Band minimum with Rashba spin–orbit coupling, in a hexagonal lattice with plane group p6

A spin-½ particle in the infinite plane has H = p² + 0.3 p₁σy − 0.3 p₂σx + V, where p₁ and p₂ are the components of −i∇ along ∇x and across it (on the side of ∇y), and

V = 0.6 C₁ + 0.8 C₂
C₁ = cos 2x + cos 2y + cos(2x − 2y)
C₂ = cos(3x − y) + cos(2x − 3y) + cos(x + 2y)

The coordinates are the phases bᵢ·r of the cell's reciprocal basis, so ∇² = ∂x² + ∂x∂y + ∂y², with energies in units of ħ²b₁²/2m. Reciprocal vectors G = (h, j) have integer entries, and |G|² = h² + hj + j². Bound its least energy E₁ over all Bloch vectors.

Bounds are rounded outwards (lower ones down, upper ones up), and squared distances are rounded up. Percentages come from the printed numbers.

Term by term V ≥ −(0.6×3 + 0.8×3) = −4.2, and subdividing the cell proves V ≥ v = −2.11. First bound E₀, the least energy of p² + V, whose eigenfunction is positive and so fully symmetric.

function | t = p² | mean square
f₁ = 1 | 0 | 1
f₂ = cos x + cos y + cos(x − y) | 1 | 3/2
f₃ = cos(2x − y) + cos(x − 2y) + cos(x + y) | 3 | 3/2
f₄ = cos 2x + cos 2y + cos(2x − 2y) | 4 | 3/2
f₅ = cos(3x − y) + cos(2x − 3y) + cos(x + 2y) | 7 | 3/2
f₆ = cos 3x + cos 3y + cos(3x − 3y) | 9 | 3/2
f₇ = cos(4x − 3y) + cos(3x + y) + cos(x − 4y) | 13 | 3/2
f₈ = cos(5x − 3y) + cos(3x + 2y) + cos(2x − 5y) | 19 | 3/2
f₉ = cos(5x − y) + cos(4x − 5y) + cos(x + 4y) | 21 | 3/2
f₁₀ = cos(5x − 4y) + cos(4x + y) + cos(x − 5y) | 21 | 3/2
f₁₁ = cos(6x − 2y) + cos(4x − 6y) + cos(2x + 4y) | 28 | 3/2

C₁f₁ = f₄
C₂f₁ = f₅
Vf₁ = 0.6 f₄ + 0.8 f₅
C₁f₅ = (1/2) f₂ + (1/2) f₃ + (1/2) f₆ + (1/2) f₇ + (1/2) f₈ + (1/2) f₉
C₂f₅ = (3/2) f₁ + f₅ + f₁₀ + (1/2) f₁₁
Vf₅ = 1.2 f₁ + 0.3 f₂ + 0.3 f₃ + 0.8 f₅ + 0.3 f₆ + 0.3 f₇ + 0.3 f₈ + 0.3 f₉ + 0.8 f₁₀ + 0.4 f₁₁

Orthogonal to f₁ and f₅, p² + V ≥ t + v ≥ 1 − 2.11 = −1.11. So E = −1.122 is a lower bound if the Schur complement of p² + V − E on f₁ and f₅ is nonnegative. Each other function lowers that by at most the product of its couplings over t + v − E, which leaves [[a, b], [b, c]], with
a = 1.122 − 0.54/3.012 ≥ 0.9427
c = 13.383 − 0.135/0.012 − 0.135/2.012 − 0.135/8.012 − 0.135/12.012 − 0.135/18.012 − 1.095/20.012 − 0.24/27.012 ≥ 1.9667
b = 1.2
As a > 0 and ac ≥ b², E₀ ≥ −1.122. From above, f₁ + u f₅ has energy (2.4 u + 11.7 u²)/(1 + 1.5 u²), and u = −0.1 gives E₀ ≤ −0.121. More functions give −0.24125 ≤ E₀ ≤ −0.24124.

Without V the least energy is min [p² − 0.3 |p|] = −0.0225, so E₁ ≥ −2.1325. Multiplying the minimizing spinor plane wave by that eigenfunction gives E₁ ≤ E₀ − 0.0225 ≤ −0.2637. Completing squares, H = (p₁ + 0.15σy)² + (p₂ − 0.15σx)² − 0.045 + V. A gauge field, even a matrix one, can't bring the kinetic energy below that of the spinor's modulus, so this diamagnetic inequality gives E₁ ≥ E₀ − 0.045 ≥ −0.2863. Or give a share s of p² to the spin terms and the rest to V, and add the two parts' least energies. These rows include the best of s = 0.1, 0.2, …, 0.9:

s | spin part ≥ | lattice part ≥ | E₁ ≥
0.1 | −0.2250 | −0.2645 | −0.4895
0.3 | −0.0750 | −0.3267 | −0.4017
0.5 | −0.0450 | −0.4249 | −0.4699

V's symmetries, with the spin turned to match, and time reversal leave 1/6 of the zone, a triangle with corners Γ = (0, 0), K′ = (2/3, −1/3) and K = (1/3, 1/3). Keep 374 spinor waves, and use H ≥ p² − 0.3 |p| − 2.11 on the rest, with |p| ≥ |G| − max |k|, in a Schur complement at energy 0.4, to get a lower matrix. Cut the domain into cells, and let μ be the lower matrix's least eigenvalue at k, which is at most the lowest band there. For any point c, μ − |k − c|² is concave in k, so its least value at the corners bounds the whole cell. With rounded entries, eight triangles give E₁ ≥ −0.2710:

corners | μ there | c | squared distance to c | least difference
Γ, (1/6, −1/12), (1/12, 1/12) | −0.2451, −0.2657, −0.2657 | (0.13, 0) | 0.0169, 0.0053, 0.0053 | −0.2710
(1/12, 1/12), (1/6, −1/12), (1/6, 1/24) | −0.2657, −0.2657, −0.2642 | (0.12, 0) | 0.0053, 0.0053, 0.0059 | −0.2710
(1/12, 1/12), (1/6, 1/24), (1/6, 1/6) | −0.2657, −0.2642, −0.2482 | (0.11, 0.07) | 0.0006, 0.0025, 0.0181 | −0.2667
(1/6, −1/12), (1/4, 0), (1/6, 1/24) | −0.2657, −0.2566, −0.2642 | (0.17, −0.03) | 0.0031, 0.0097, 0.0050 | −0.2692
(1/6, −1/12), (1/3, −1/6), (1/4, 0) | −0.2657, −0.2482, −0.2566 | (0.19, −0.06) | 0.0017, 0.0167, 0.0108 | −0.2674
(1/6, 1/24), (1/4, 0), (1/6, 1/6) | −0.2642, −0.2566, −0.2482 | (1/6, 1/24) | 0, 0.0053, 0.0157 | −0.2642
(1/6, 1/6), (1/3, −1/6), K | −0.2482, −0.2482, −0.1117 | (0.25, 0) | 0.0209, 0.0209, 0.1459 | −0.2691
(1/3, −1/6), K′, K | −0.2482, −0.1117, −0.1117 | (0.33, −0.05) | 0.0133, 0.0983, 0.1483 | −0.2615

Ritz's value at (7/64, 1/16), found by the bisection below, gives E₁ ≤ −0.265630. The slack is the distance to the best upper bound, as a share of E₀ − E₁ ≈ 0.0244. Now bisect the worst cell repeatedly, each half keeping its parent's bound if that is better. Here the corner values and distances aren't rounded.

method | E₁ ≥ | slack | time
diamagnetic | −0.2863 | 85% | –
sharing, s = 0.3 | −0.4017 | 558% | –
one triangle | −0.2851 | 80% | 0.2 s
eight triangles | −0.2709 | 22% | 2.6 s
30 triangles | −0.26627 | 2.6% | 8.3 s
120 triangles | −0.265669 | 0.16% | 29 s
500 triangles | −0.265633 | 0.012% | 130 s

So −0.265633 ≤ E₁ ≤ −0.265630. At Γ the band is at least −0.2451, so the minimum isn't there. The spin terms gain between 1.08 and 1.09 times what they do without V. At other couplings:

spin–orbit terms times | E₀ − E₁ | without V | a near-best k
0.5 | [0.0060, 0.0061] | 0.0056 | (0.05, 0.03)
1 | [0.0243, 0.0244] | 0.0225 | (0.11, 0.06)
1.5 | [0.0549, 0.0551] | 0.0506 | (0.19, 0.06)